A sum of squares for spinless fermions on an open chain of four sites

The c are fermion operators, and n = c†c. There are N particles. Enclose the lowest eigenvalue E₀ of
  (a) H = 3n₁n₂ + 3n₂n₃ + 3n₃n₄ − (c†₁c₂ + c†₂c₃ + c†₃c₄ + h.c.); N = 2
  (b) H = 2n₁n₂ + 3n₂n₃ + 2n₃n₄ − (2c†₁c₂ + c†₂c₃ + 2c†₃c₄ + h.c.); N = 2

Bounds are rounded outwards (lower ones down, upper ones up). Unless stated otherwise, percentages come from the rounded numbers as printed.

(a) The aim is to write the energy as a constant plus squares A†A, whose means cannot be negative. H is unchanged by complex conjugation and the site permutation (1 4)(2 3). Average the ground state over the group that these generate, and write ≃ between operators that then have equal means. Then H ≃ −4c†₁c₂ − 2c†₂c₃ + 6n₁n₂ + 3n₂n₃. Take
  A₁ = c†₂ + 8c†₃ + c†₄ − 4n₂c†₃ + 8n₃c†₄
    A₁†A₁ = 66 − 49n₂ + 16n₃ − n₄ + 48n₂n₃ − 80n₃n₄ − (4c†₂c₃ + c†₂c₄ + 72c†₃c₄ − 36n₂c†₃c₄ + 8n₃c†₂c₄ + h.c.) ≃ 66 − n₁ − 33n₂ − 144c†₁c₂ − 2c†₁c₃ − 8c†₂c₃ − 80n₁n₂ + 48n₂n₃ − 16n₂c†₁c₃ + 72n₃c†₁c₂
  A₂ = 9 − 9n₄ − 3c†₂c₃ − 8c†₃c₄ + 6n₁n₂ + 10n₂n₃
    A₂†A₂ = 81 + 9n₃ − 17n₄ + 144n₁n₂ + 271n₂n₃ − 64n₃n₄ + 120n₁n₂n₃ − 108n₁n₂n₄ − 180n₂n₃n₄ − (27c†₂c₃ + 72c†₃c₄ + 18n₁c†₂c₃ + 80n₂c†₃c₄ − 27n₄c†₂c₃ + 48n₁n₂c†₃c₄ + h.c.) ≃ 81 − 17n₁ + 9n₂ − 144c†₁c₂ − 54c†₂c₃ + 80n₁n₂ + 271n₂n₃ + 18n₁c†₂c₃ − 160n₃c†₁c₂ − 60n₁n₂n₃ − 108n₁n₂n₄ − 96n₁n₂c†₃c₄
  A₃ = n₁ − n₃ − c†₁c₂ + 2c†₃c₂ − 6n₃n₄
    A₃†A₃ = n₁ + 5n₂ + n₃ − n₁n₂ − 2n₁n₃ − 4n₂n₃ + 48n₃n₄ − 12n₁n₃n₄ − (c†₁c₂ + 2c†₂c₃ − 2n₁c†₂c₃ − 2n₂c†₁c₃ − n₃c†₁c₂ + 12n₄c†₂c₃ − 6n₃n₄c†₁c₂ + h.c.) ≃ n₁ + 6n₂ − 2c†₁c₂ − 4c†₂c₃ + 47n₁n₂ − 2n₁n₃ − 4n₂n₃ − 20n₁c†₂c₃ + 4n₂c†₁c₃ + 2n₃c†₁c₂ − 12n₁n₂n₄ + 12n₁n₂c†₃c₄
  A₄ = c†₂c†₄ + 5c†₃c†₄ (a Q condition, as squares of pairs c†c† are called)
    A₄†A₄ = 26 − n₂ − 25n₃ − 26n₄ + n₂n₄ + 25n₃n₄ − (5c†₂c₃ − 5n₄c†₂c₃ + h.c.) ≃ 26 − 26n₁ − 26n₂ − 10c†₂c₃ + 25n₁n₂ + n₁n₃ + 10n₁c†₂c₃
  (Σn − 2) ≃ −2 + 2n₁ + 2n₂, whose mean is 0
Let W = 2A₁†A₁ + A₂†A₂ + 8A₃†A₃ + 14A₄†A₄ + 187(Σn − 2), and compare it with the energy term by term:
operator | coefficient in W | in 120H
c†₁c₂ | 2·(−144) − 144 + 8·(−2) = −448 | −480
c†₂c₃ | 2·(−8) − 54 + 8·(−4) + 14·(−10) = −242 | −240
n₁n₂ | 2·(−80) + 80 + 8·47 + 14·25 = 646 | 720
n₂n₃ | 2·48 + 271 + 8·(−4) = 335 | 360
n₂ | 2·(−33) + 9 + 8·6 + 14·(−26) + 187·2 = 1 | 0
c†₁c₃ | 2·(−2) = −4 | 0
n₂c†₁c₃ | 2·(−16) + 8·4 = 0 | 0
n₁ | 2·(−1) − 17 + 8 + 14·(−26) + 187·2 = −1 | 0
n₃c†₁c₂ | 2·72 − 160 + 8·2 = 0 | 0
n₁c†₂c₃ | 18 + 8·(−20) + 14·10 = −2 | 0
n₁n₂n₄ | −108 + 8·(−12) = −204 | 0
n₁n₂n₃ | −60 | 0
n₁n₂c†₃c₄ | −96 + 8·12 = 0 | 0
n₁n₃ | 8·(−2) + 14 = −2 | 0
1 | 2·66 + 81 + 14·26 + 187·(−2) = 203 | 0
So 120H ≃ W − 203 + n₁ − n₂ − 32c†₁c₂ + 4c†₁c₃ + 2c†₂c₃ + 74n₁n₂ + 2n₁n₃ + 25n₂n₃ + 2n₁c†₂c₃ + 60n₁n₂n₃ + 204n₁n₂n₄. As ⟨W⟩ ≥ 0 and products of n's have means in [0, 1] and the other terms in [−½, ½], E₀ ≥ (−203 − 1 − 16 − 2 − 1 − 1)/120 = −28/15 ≥ −1.8667.

For an upper bound, take the state (unnormalized; a ket lists its sites' occupations, and its own creation operators stand in the order of those sites):
  |1100⟩ + 5|1010⟩ + 6|1001⟩ + 2|0110⟩ + 5|0101⟩ + |0011⟩ on sites 1, 2, 3 and 4, with ⟨c†₁c₂⟩ = ⟨c†₃c₄⟩ = 10/23, ⟨c†₂c₃⟩ = 5/46, ⟨n₁n₂⟩ = ⟨n₃n₄⟩ = 1/92, ⟨n₂n₃⟩ = 1/23
This gives −4·(10/23) − 2·(5/46) = −45/23 from the hopping and 6·(1/92) + 3·(1/23) = 9/46 from the interaction. So ⟨H⟩ = −81/46 ≤ −1.7608.

Hence −1.8667 ≤ E₀ ≤ −1.7608, a gap of 5.4% of the energy that the trial state gains by hopping (1.957). Numerically (uncertified) E₀ ≈ −1.7637, so the lower bound has 97% of the slack. Of the unrounded lower bound's slack in the ground state, in shares rounded to add up, the squares in turn hold 4%, 1%, 10%, under 1%, and the leftover terms 85%.

(b) Average as before. Then H ≃ −8c†₁c₂ − 2c†₂c₃ + 4n₁n₂ + 3n₂n₃. Take
  A₁ = 5c†₃ + n₃c†₂ − 5n₄c†₃
    A₁†A₁ = 25 − 24n₃ − 25n₄ − n₂n₃ + 25n₃n₄ − (5c†₂c₃ − 5n₄c†₂c₃ + h.c.) ≃ 25 − 25n₁ − 24n₂ − 10c†₂c₃ + 25n₁n₂ − n₂n₃ + 10n₁c†₂c₃
  A₂ = 3c†₃ − n₂c†₃ + 3n₃c†₄
    A₂†A₂ = 9 − 5n₂ + 5n₂n₃ − 9n₃n₄ − (9c†₃c₄ − 3n₂c†₃c₄ + h.c.) ≃ 9 − 5n₂ − 18c†₁c₂ − 9n₁n₂ + 5n₂n₃ + 6n₃c†₁c₂
  A₃ = 5 − 5n₄ − c†₂c₃ − 4c†₃c₄ + 2n₂n₃
    A₃†A₃ = 25 + n₃ − 9n₄ + 23n₂n₃ − 16n₃n₄ − 20n₂n₃n₄ − (5c†₂c₃ + 20c†₃c₄ + 8n₂c†₃c₄ − 5n₄c†₂c₃ + h.c.) ≃ 25 − 9n₁ + n₂ − 40c†₁c₂ − 10c†₂c₃ − 16n₁n₂ + 23n₂n₃ + 10n₁c†₂c₃ − 16n₃c†₁c₂ − 20n₁n₂n₃
  A₄ = 2c†₂c₃ − 9n₁n₂
    A₄†A₄ = 4n₃ + 81n₁n₂ − 4n₂n₃ − (18n₁c†₂c₃ + h.c.) ≃ 4n₂ + 81n₁n₂ − 4n₂n₃ − 36n₁c†₂c₃
  (Σn − 2) ≃ −2 + 2n₁ + 2n₂, whose mean is 0
Let W = 10A₁†A₁ + 22A₂†A₂ + 8A₃†A₃ + 5A₄†A₄ + 161(Σn − 2):
operator | in W | in 90H
c†₁c₂ | 22·(−18) + 8·(−40) = −716 | −720
c†₂c₃ | 10·(−10) + 8·(−10) = −180 | −180
n₁n₂ | 10·25 + 22·(−9) + 8·(−16) + 5·81 = 329 | 360
n₂n₃ | 10·(−1) + 22·5 + 8·23 + 5·(−4) = 264 | 270
n₂ | 10·(−24) + 22·(−5) + 8 + 5·4 + 161·2 = 0 | 0
n₁c†₂c₃ | 10·10 + 8·10 + 5·(−36) = 0 | 0
n₁ | 10·(−25) + 8·(−9) + 161·2 = 0 | 0
n₃c†₁c₂ | 22·6 + 8·(−16) = 4 | 0
n₁n₂n₃ | 8·(−20) = −160 | 0
1 | 10·25 + 22·9 + 8·25 + 161·(−2) = 326 | 0
So 90H ≃ W − 326 − 4c†₁c₂ + 31n₁n₂ + 6n₂n₃ − 4n₃c†₁c₂ + 160n₁n₂n₃. Thus E₀ ≥ (−326 − 2 − 2)/90 = −11/3 ≥ −3.6667.

For an upper bound, take the state:
  |1100⟩ + 5|1010⟩ + 6|1001⟩ + 3|0110⟩ + 5|0101⟩ + |0011⟩ on sites 1, 2, 3 and 4, with ⟨c†₁c₂⟩ = ⟨c†₃c₄⟩ = 45/97, ⟨c†₂c₃⟩ = 10/97, ⟨n₁n₂⟩ = ⟨n₃n₄⟩ = 1/97, ⟨n₂n₃⟩ = 9/97
This gives −8·(45/97) − 2·(10/97) = −380/97 from the hopping and 4·(1/97) + 3·(9/97) = 31/97 from the interaction. So ⟨H⟩ = −349/97 ≤ −3.5979.

Hence −3.6667 ≤ E₀ ≤ −3.5979, a gap of 1.8% of the energy that the trial state gains by hopping (3.918). Numerically E₀ ≈ −3.6071, so the lower bound has 87% of the slack. The squares hold 2%, 30%, 17%, 7%, and the leftover terms 44%.